The 3pσ level of FH⁹⁺ at R = 2 bohr

An electron in ℝ³ has H = −½Δ − 9/r_A − 1/r_B in atomic units, with A and B fixed 2 apart. In ξ = (r_A+r_B)/2 and η = (r_B−r_A)/2, 3pσ has axial angular momentum m = 0, one node in ξ and one node in η. We enclose the 3pσ eigenvalue E.

Bounds are rounded outwards (lower ones down, upper ones up). Gaps and percentages come from the printed numbers, unless stated otherwise.

At R = 0 the level is the 3p state of charge 10, at −50/9. 2sσ and 3pσ never cross, so at large R they end at −81/8 (n = 2 on A) and −9/2 (n = 3 on A), 3pσ with parabolic numbers n₁ = 1, n₂ = 1. The multipole series −9/2 − 1/R + 4/(9R³) estimates −4.944, without proof.

With E = −(1/2)p², 2r_Ar_B(H−E) splits into
X = −∂(ξ²−1)∂ + p²(ξ²−1) − 20ξ on ξ > 1 and Y = −∂(1−η²)∂ + p²(1−η²) − 16η on |η| < 1.
Let α be X's second eigenvalue, and β Y's second. Both grow with p, and they cancel at the p of 3pσ. So any p and λ with α ≥ λ ≥ −β prove E ≥ −(1/2)p², and the reverse inequalities prove the reverse.

For a lower bound take p = 3.17 and λ = −5.4, and put ν = 20/2p = 1000/317 and x = 6.34(ξ−1). Expand in Laguerre functions, f = e^(−x/2) Σ cₖLₖ(x). X is the diagonal 12.68(k+1/2) − ν(ν−1) − 20, plus D†D with D = x d/dx + x/2 − 683/317. D†D is a sum of squares that link neighbouring k. Dropping the squares that reach k ≥ 3 can only lower X + 5.4. It leaves a diagonal tail ≥ 22.9 and this form, exact in the proof and rounded here:
−15.06c₀² − 2.377c₁² + 10.30c₂² + (2.155c₀ + c₁)² + (1.155c₁ + 2c₂)².
Gaussian elimination, here and below on the exact form, gives the pivots −10.4 (c₀), 0.402 (c₁), 1.04 (c₂). Each negative one counts an eigenvalue under λ, and with one negative pivot, α ≥ −5.4.

On series Σ (2l+1)uₗPₗ(η) of Legendre polynomials, Y − 5.4 has the form Σ [(2l+1)(l²+l−21.4)uₗ² + 16(l+1)(uₗ−uₗ₊₁)² + 10.0489(l+1)(l+2)(uₗ−uₗ₊₂)²/(2l+3)]. Dropping the squares that reach l ≥ 7 leaves a tail ≥ 34.6 and this symmetric 7×7 band matrix:
l | diagonal | to l+1 | to l+2 | pivot
0 | 1.299 | −16 | −6.699 | 1.30
1 | 1.859 | −32 | −12.06 | −195
2 | 26.93 | −48 | −17.23 | 59.6
3 | 80.59 | −64 | −22.33 | 53.2
4 | 176.0 | −80 | −27.41 | 63.0
5 | 292.9 | −96 | – | 84.9
6 | 391.2 | – | – | 133
With one negative pivot, β ≥ 5.4 and E ≥ −(1/2)(3.17)² ≥ −5.025.

For an upper bound keep every square, but set the coefficients with k ≥ 3 or l ≥ 7 to zero, which can only raise α and β. At p = 3.14, λ = −5.6 and ν = 500/157, X + 5.6 gives
−15.08c₀² − 2.518c₁² + 10.04c₂² + (2.185c₀ + c₁)² + (1.185c₁ + 2c₂)² + (0.1847c₂)²,
with pivots −10.3 (c₀), 0.349 (c₁), −2.01 (c₂), so α < −5.6. Y − 5.6 gives Σ [(2l+1)(l²+l−21.6)uₗ² + 16(l+1)(uₗ−uₗ₊₁)² + 9.8596(l+1)(l+2)(uₗ−uₗ₊₂)²/(2l+3)]:
l | diagonal | to l+1 | to l+2 | pivot
0 | 0.9731 | −16 | −6.573 | 0.973
1 | 1.032 | −32 | −11.83 | −262
2 | 25.48 | −48 | −16.90 | 56.0
3 | 78.54 | −64 | −21.91 | 48.0
4 | 173.4 | −80 | −26.89 | 46.2
5 | 322.2 | −96 | – | 26.0
6 | 536.9 | – | – | −498
With 2 negative pivots, β < 5.6 and E < −4.929.

Keeping N Laguerre and L Legendre terms, and tuning p, gives these bounds on E. The spreads are the distances between the two bounds on α, and on β, at the true p.
N | L | α spread | β spread | lower | upper | gap/(−E) | time
0 | 0 | – | – | −17.3 | none | – | 4 ms
3 | 3 | 0.0008 | 16 | −9.30 | −3.73 | 112% | 7 ms
3 | 5 | 0.0008 | 3 | −5.63 | −4.79 | 17% | 7 ms
3 | 7 | 0.0008 | 0.1 | −4.990 | −4.954 | 0.73% | 8 ms
3 | 9 | 0.0008 | 0.001 | −4.95821 | −4.95777 | 0.0089% | 7 ms
4 | 11 | 5×10⁻⁶ | 2×10⁻⁶ | −4.9578428 | −4.9578410 | 3.6×10⁻⁵% | 6 ms
5 | 13 | 9×10⁻⁸ | 2×10⁻⁹ | −4.957841451 | −4.957841428 | 4.6×10⁻⁷% | 7 ms
The first row, with no squares, solves 6p + 10/p − 100/p² = 34. With long cuts but one whole group of squares omitted, the bound is −11.5 without 16(1−η) (132% too low), −7.54 without p²(1−η²) (52% too low) and −5.50 without D†D (11% too low). The estimate −4.944 was 0.28% too high.

Uncertified, the eigenfunctions of X and Y for 3pσ have ⟨ξ⟩ = 1.508, ⟨ξ²⟩ = 2.455, ⟨η⟩ = 0.558 and ⟨η²⟩ = 0.404. So ⟨1/r_A⟩ = (1.508 + 0.558)/(2.455 − 0.404) = 1.01, ⟨1/r_B⟩ = (1.508 − 0.558)/(2.455 − 0.404) = 0.463. Their unrounded values give ⟨−½Δ⟩ = 4.57 and, by the virial theorem, dE/dR = 0.19.

Changing the number of ξ nodes from 1, cuts that reach a gap of 0.01% before rounding give:
level | ξ, η nodes | p | N | L | E
2pσ | 0, 1 | 4.6 | 2 | 11 | [−10.721, −10.720]
3pσ | 1, 1 | 3.1 | 3 | 9 | [−4.9583, −4.9577]
4pσ | 2, 1 | 2.4 | 4 | 9 | [−2.8621, −2.8617]
5pσ | 3, 1 | 1.9 | 6 | 8 | [−1.8627, −1.8625]
6pσ | 4, 1 | 1.6 | 8 | 8 | [−1.3085, −1.3083]
Written as −100/(2(n−δ)²), their midpoints have the quantum defects δ ≈ −0.160, −0.176, −0.180, −0.181 and −0.182.